Delsarte–Yudin bounds for 26 particles on the sphere S² with the flat-topped repulsion exp(−(r/1.2)⁸)

N = 26 classical particles lie on the unit sphere in ℝ³, and r is the chord between two. The energy E sums exp(−(r/1.2)⁸) over all 325 pairs, and E₀ is its minimum. Particles may coincide.

Bounds are rounded outwards (lower ones down, upper ones up). Gaps and the slack on the trial come from the printed bounds.

Write exp(−(r/1.2)⁸) as f(t), with t = x·y = 1 − r²/2. The zonal polynomials of S² are P₁ = t, P₂ = (3t² − 1)/2, P₃ = (5t³ − 3t)/2, P₄ = (35t⁴ − 30t² + 3)/8, P₅ = (63t⁵ − 70t³ + 15t)/8, … By the addition theorem, each structure factor S_k = 1 + (1/13) Σ_pairs P_k(t) is a sum of squares. For h = Σ c_k P_k,
E = 338 c₀ − 13 h(1) + Σ_pairs (f − h) + 13 Σ_(k≥1) c_k S_k,
so E₀ ≥ 338 c₀ − 13 h(1) if h ≤ f and c₁, c₂, … ≥ 0. Numerically f = 0.326 + 0.634 P₁ + 0.337 P₂ − 0.126 P₃ − 0.250 P₄ − 0.0520 P₅ + 0.112 P₆ + … The negative P₃ term rules out h = f.

Linear programs find h, and interval arithmetic proves h ≤ f. The dual optimum (uncertified) gives a particle w partners at each contact point t, and its first negative S_k shows the least degree worth trying next.
degree | t (w) with w ≥ 0.01 | f(t) | lower bound | next S_k ≤ −0.002 (k ≤ 30) | seconds
1 | −0.04 (25) | 0.013 | 4.1 | S₂ = −11 | 0.07
2 | −1 (4.6), 0.036 (17.4), 1 (3) | <10⁻¹², 0.04, 1 | 48.19 | S₃ = −1.5 | 0.02
3 | −1 (4.3), 0 (17.3), 1 (3.3) | <10⁻¹², 0.024, 1 | 48.788 | – | 0.06

The best of 300 descents puts the particles on 6 sites, to within r = 0.02: 2 sites holding 5 and 4 sites holding 4. Pairs of sites lie at t = −1.000 (×3), −0.017 (×1), −0.009 (×4), −0.0003 (×2), 0.009 (×4), 0.018 (×1). Its S_k start 0.056, 0.039, 0.11, 15, 0.048, 3.3. Its verified energy gives 48.788 ≤ E₀ ≤ 49.394. Relative to the upper bound, the gap is 92% at degree 1, 2.4% at 2 and 1.2% at 3.

A short certificate is exactly
h = 0.1827 + 0.444 P₁ + 0.317 P₂ + 0.056 P₃,
with h ≤ f proved on 17 subintervals. It has h(1) = 0.9997 against f(1) = 1, so E₀ ≥ 48.756. Its slack on the trial is 0.638. From unrounded values, the S_k supply 88.7% of that, including S₁ (50.6%), S₂ (25.0%) and S₃ (13.1%). The table shares out the rest, assigning the trial's pairs to the nearest local minimum of f − h.
t | P₁, P₂, P₃ | f | h | pairs | share of slack
−1 | −1, 1, −1 | <10⁻¹² | −0.0003 | 56 | 2.9%
−9×10⁻⁵ | −9×10⁻⁵, −0.5, 0.0001 | 0.0242 | 0.0242 | 225 | 6.3%
1 | 1, 1, 1 | 1.0000 | 0.9997 | 44 | 2.1%

The same h gives E₀ ≥ 0.09135N² − 0.49985N for every N.
N | lower | trial's sites × occupancy | upper
24 | 40.6212 | 6×4 | 40.6479
25 | 44.597 | 1×5 + 5×4 | 45.011
26 | 48.756 | 2×5 + 4×4 | 49.394
27 | 53.098 | 3×5 + 3×4 | 53.799
28 | 57.622 | 4×5 + 2×4 | 58.260

Must particles come close? If all pairs have r ≥ r₀, h ≤ f is only needed there, and degree 30 gives E ≥ 48.804 for r₀ = 0.02, E ≥ 48.891 for r₀ = 0.05 and E ≥ 49.998 for r₀ = 0.1. The last exceeds the upper bound, so every ground state has a pair with r < 0.1.